He⁺ in a narrow cone: Temple and Lehmann bounds

In atomic units, H = −½∇² − 2/r acts in the 3D continuum region r < 6, cos θ > √(3/5), with ψ = 0 at r = 6 and ψ = 0 on the cone. Enclose E, the second level with the angular factor 5cos³θ − 3cos θ. Levels are counted within that sector.

Bounds, including intermediate ones, are rounded outwards (lower ones down, upper ones up). Gaps and percentages come from the printed numbers.

If E < ρ ≤ E₃, the third level, then (H − E)(H − ρ) ≥ 0. That gives Temple's E ≥ ⟨H⟩ − variance/(ρ − ⟨H⟩) whenever ⟨H⟩ < ρ. Removing the wall at r = 6 lowers every level, to the Coulomb level n = 3 + 3 = 6, so E₃ ≥ −2²/(2·6²) ≥ −0.05556. A share 0.22 of the kinetic energy holds −2/r above its level n = 4, −0.125/0.22. The other 0.78 sees the empty cavity, whose third level exceeds 2.606, so E₃ ≥ 0.78·2.606 − 0.125/0.22 ≥ 1.464. The tangent 2/r ≤ (75/32)/r² + 32/75 turns the empty cavity's Bessel order 7/2 into 11/4. That function's third positive zero exceeds 12.67, so E₃ ≥ 12.67²/72 − 32/75 ≥ 1.802. Rounding down, take ρ = 1.8.

The angular factor is an eigenfunction of the angular Laplacian with eigenvalue −12. Put r = 6x and write the radial function as r³ f(x). On 0 < x < 1,
  Hf = [−x f″ − 8f′ − 24f]/(72x).
The measure is x⁸ dx, and f needs f(1) = 0. The first four basis functions are
  f₁ = 1 − x,  Hf₁ = −(2/9)/x + 1/3
  f₂ = x − x²,  Hf₂ = −(1/9)/x − 1/12 + (1/3)x
  f₃ = x² − x³,  Hf₃ = −1/4 + (1/12)x + (1/3)x²
  f₄ = x³ − x⁴,  Hf₄ = −(5/12)x + (5/18)x² + (1/3)x³
i, j | ⟨fᵢ, fⱼ⟩ | ⟨fᵢ, Hfⱼ⟩ | ⟨Hfᵢ, Hfⱼ⟩
1, 1 | 1/495 | 1/1620 | 1/1134
1, 2 | 1/660 | 1/1782 | 137/136080
2, 2 | 1/858 | 19/35640 | 109/93555
1, 3 | 1/858 | 1/1980 | 47/42768
2, 3 | 1/1092 | 17/34320 | 5/3888
3, 3 | 1/1365 | 17/36036 | 443/308880
1, 4 | 1/1092 | 7/15444 | 25/21384
2, 4 | 1/1365 | 197/432432 | 1535/1111968
3, 4 | 1/1680 | 29/65520 | 155/99792
4, 4 | 1/2040 | 83/196560 | 47/27720

The 2×2 secular equation 54ε² − 88ε + 13 = 0 has roots 0.16430 and 1.4654 (rounded up), so E ≤ 1.4654. Lehmann's vector, which maximizes the Temple bound, is near
  f = 3f₁ − 2f₂ = 3 − 5x + 2x²,
  Hf = −(4/9)/x + 7/6 − (2/3)x,
with ⟨H⟩ = 221/1080 ≈ 0.2046 and variance 0.06875. Subtracting 0.06875/1.595 ≈ 0.0431 gives E ≥ 0.1615.
The 3×3 secular equation 5184ε³ − 23088ε² + 19292ε − 2457 = 0 has roots 0.15517, 0.89831 and 3.4003 (rounded up), so E ≤ 0.89831. Lehmann's vector is near
  f = 17f₁ − 41f₂ + 23f₃ = 17 − 58x + 64x² − 23x³,
  Hf = (7/9)/x + 10/3 − (47/4)x + (23/3)x²,
with ⟨H⟩ = 4187/4518 ≈ 0.9267 and variance 0.07813. Subtracting 0.07813/0.8733 ≈ 0.0895 gives E ≥ 0.8372.
The 4×4 secular equation 32076ε⁴ − 299376ε³ + 676914ε² − 445648ε + 53907 = 0 has roots 0.15500, 0.87157, 1.9603 and 6.3465 (rounded up), so E ≤ 0.87157. Lehmann's vector is near
  f = 47f₁ − 153f₂ + 158f₃ − 53f₄ = 47 − 200x + 311x² − 211x³ + 53x⁴,
  Hf = (59/9)/x − 133/12 − (63/4)x + (683/18)x² − (53/3)x³,
with ⟨H⟩ = 560983/643698 ≈ 0.87150 and variance 0.001911. Subtracting 0.001911/0.9285 ≈ 0.00206 gives E ≥ 0.86944.

More polynomials close the gap, which is given relative to Δ = E₃ − E ≈ 1.02:
functions | Ritz upper | Temple with Ritz's vector | Lehmann lower | gap/Δ | seconds
2 | 1.5 | −8.8 | 0.1 | 1.4 | 0.002
3 | 0.899 | 0.595 | 0.839 | 0.059 | 0.003
4 | 0.8716 | 0.8694 | 0.8696 | 0.0020 | 0.004
5 | 0.8712 | 0.8665 | 0.8701 | 0.0011 | 0.005
7 | 0.8709653 | 0.8709526 | 0.8709612 | 4.0e-6 | 0.007
9 | 0.8709649489 | 0.8709649376 | 0.8709649451 | 3.7e-9 | 0.01

The lower bound that each floor gives, with four functions (the last is min Hψ/ψ for a polynomial with two nodes):
floor | ρ | Lehmann
free atom | −0.05556 | no bound
shared kinetic energy | 1.464 | 0.86858
inverse-square tangent | 1.802 | 0.86967
local energy | 1.88 | 0.86982
At ρ = 1.8, raising the lower bound from 0.8696 to 0.8709649451 closes 68% of the 4-function gap.

Local-energy bounds on the same level with ∂ψ/∂r = −σψ at r = 6:
σ | lower | upper
0 | 0.4400 | 0.4401
0.2 | 0.4806 | 0.4807
2 | 0.7040 | 0.7041
∞ (ψ = 0) | 0.8709 | 0.8710